Sturmian bounds for H₈⁷⁺ as a piece of the diamond lattice

Nuclei 1–8, each of charge 1, are fixed at (0,2,2), (1,1,3), (2,0,2), (3,1,1), (3,5,1), (4,2,2), (4,4,0) and (5,3,1), in units of 1.5/√3. An electron in ℝ³, at distances r₁, …, r₈ from them, has H = −½Δ − 1/r₁ − … − 1/r₈ in atomic units. We enclose its ground energy E.

Bounds are rounded outwards (lower ones down, upper ones up), and the ratios Mv/v up for E's lower bound and down for its upper one. Gaps and percentages of −E come from the printed bounds.

The point group C₂ makes the sites within {1,5}, {2,7}, {3,8} and {4,6} equivalent. The table gives the distances Rᵢⱼ, the potential of the other charges Zⱼ, and ⟨H⟩ (rounded up) in each nucleus's own 1s orbital. Distances, overlaps and matrices are shown rounded, but used unrounded.
site | to 1 | to 2 | to 3 | to 4 | to 5 | to 6 | to 7 | to 8 | Σ Zⱼ/Rᵢⱼ | 1s energy
1 | 0 | 1.5 | 2.45 | 2.87 | 3.77 | 3.46 | 4.24 | 4.5 | 2.43 | −2.83
2 | 1.5 | 0 | 1.5 | 2.45 | 4.24 | 2.87 | 4.5 | 4.24 | 2.78 | −3.10
3 | 2.45 | 1.5 | 0 | 1.5 | 4.5 | 2.45 | 4.24 | 3.77 | 2.87 | −3.18
4 | 2.87 | 2.45 | 1.5 | 0 | 3.46 | 1.5 | 2.87 | 2.45 | 3.13 | −3.43
Site 4 gives E ≤ −3.43, and merging all 8 units of charge gives E ≥ −32.

In the inner product of −½Δ + k²/2, k/rᵢ = Σₙ Pᵢₙ/n, where Pᵢₙ projects on the n² Sturmians of shell n about site i (hydrogen orbitals, all with exponent k). So H ≥ −k²/2 exactly when K = Σ ZᵢPᵢₙ/n is at most k (Birman–Schwinger). Past shell N, replacing 1/n by 1/(N+1) raises K and gives a lower bound on E, while replacing it by 0 gives an upper bound. As Σₙ Pᵢₙ = 1, either leaves a finite matrix.

For N = 1, K ≤ 4 + ½Σ ZᵢPᵢ₁, and that sum's nonzero eigenvalues are those of Mᵢⱼ = S(Rᵢⱼ)Zⱼ, with the overlap S(R) = (1+kR)e^(−kR). For a positive v, the top one lies between the least and greatest (Mv)ᵢ/vᵢ (Collatz–Wielandt). At k = 4.6, S(1.5) = 0.0080 and the rest are under 0.0005. With v = 1 the greatest ratio is 1.017. So K ≤ 4 + 1.017/2 ≤ 4.6, and E ≥ −10.58.
For the upper bound, K ≥ Σ ZᵢPᵢ₁. At k = 1.68, S(1.5) = 0.283, S(2.45) = 0.083, S(2.87) = 0.047, S(3.46) = 0.020, S(3.77) = 0.013, S(4.24) = 0.0065 and S(4.5) = 0.0045. Here are M, with its columns summed over equivalent sites, and a v:
M | 1,5 | 2,7 | 3,8 | 4,6 | v | Mv/v
1 | 1.013 | 0.290 | 0.088 | 0.067 | 2 | 1.790
2 | 0.290 | 1.004 | 0.290 | 0.130 | 3 | 1.801
3 | 0.088 | 0.290 | 1.013 | 0.367 | 4 | 1.732
4 | 0.067 | 0.130 | 0.367 | 1.283 | 5 | 1.681
So K reaches 1.681 ≥ 1.68, and E ≤ −1.4112.

More shells, with k tuned, give these bounds in interval arithmetic. Only functions invariant under C₂ are needed, as the ground state is positive.
N | functions | tail 8/(N+1) | lower | upper | gap/(−E) | time
1 | 4 | 4 | −10.2 | −1.4 | 229% | 40 ms
2 | 20 | 8/3 | −5.79 | −2.16 | 95% | 40 ms
3 | 56 | 2 | −4.47 | −2.77 | 44% | 40 ms
4 | 120 | 8/5 | −4.06 | −3.24 | 21% | 60 ms
6 | 364 | 8/7 | −3.88 | −3.73 | 3.9% | 0.2 s
8 | 816 | 8/9 | −3.858 | −3.820 | 0.99% | 1.1 s
10 | 1540 | 8/11 | −3.852 | −3.835 | 0.44% | 3.2 s
From N = 6 to 10 the gap falls like N^−4.3. The upper bound passes site 4's −3.43 by N = 6. An uncertified Ritz calculation in 380 Gaussians gives −3.846.

A cut only misprices the weight beyond it. Here, uncertified, are the N = 10 trial state's weights ⟨Pᵢₙ⟩ in percent, the Gaussians' ⟨1/rᵢ⟩ = −∂E/∂Zᵢ, and the same derivative of the N = 2 lower bound.
site | n=1 | 2 | 3 | 4 | 5 | 6 | 7 | n>7 | ⟨1/rᵢ⟩ | at N=2
1 | 0.8 | 3.4 | 10.3 | 20.4 | 26.5 | 21.3 | 9.9 | 7.4 | 0.363 | 1.09
2 | 3.4 | 8.8 | 17.1 | 23.6 | 22.8 | 14.0 | 5.4 | 4.9 | 0.455 | 1.24
3 | 8.3 | 17.7 | 24.6 | 22.2 | 14.2 | 7.2 | 3.0 | 2.8 | 0.590 | 1.40
4 | 24.6 | 32.9 | 25.0 | 11.9 | 3.6 | 1.0 | 0.3 | 0.7 | 0.881 | 1.52
So ⟨−½Δ⟩ ≈ −3.846 + 2×0.363 + 2×0.455 + 2×0.590 + 2×0.881 ≈ 0.73. Cutting only some sites from 8 shells to 2 drops the lower bound from −3.858 to −4.358 for {1,5} (13% of −E), −4.234 for {2,7} (9.8%), −4.098 for {3,8} (6.3%) and −3.969 for {4,6} (2.9%).

Taking one nucleus away, with the others fixed, releases its repulsion less the rise in E:
removed | N | new E | repulsion lost | net energy released
1 | 7 | [−3.529, −3.480] | [2.434, 2.435] | [2.062, 2.129]
2 | 7 | [−3.485, −3.431] | [2.783, 2.784] | [2.362, 2.434]
3 | 7 | [−3.423, −3.360] | [2.872, 2.873] | [2.380, 2.461]
4 | 7 | [−3.222, −3.143] | [3.134, 3.135] | [2.425, 2.522]
These bounds don't decide whether losing 2, 3 or 4 releases most.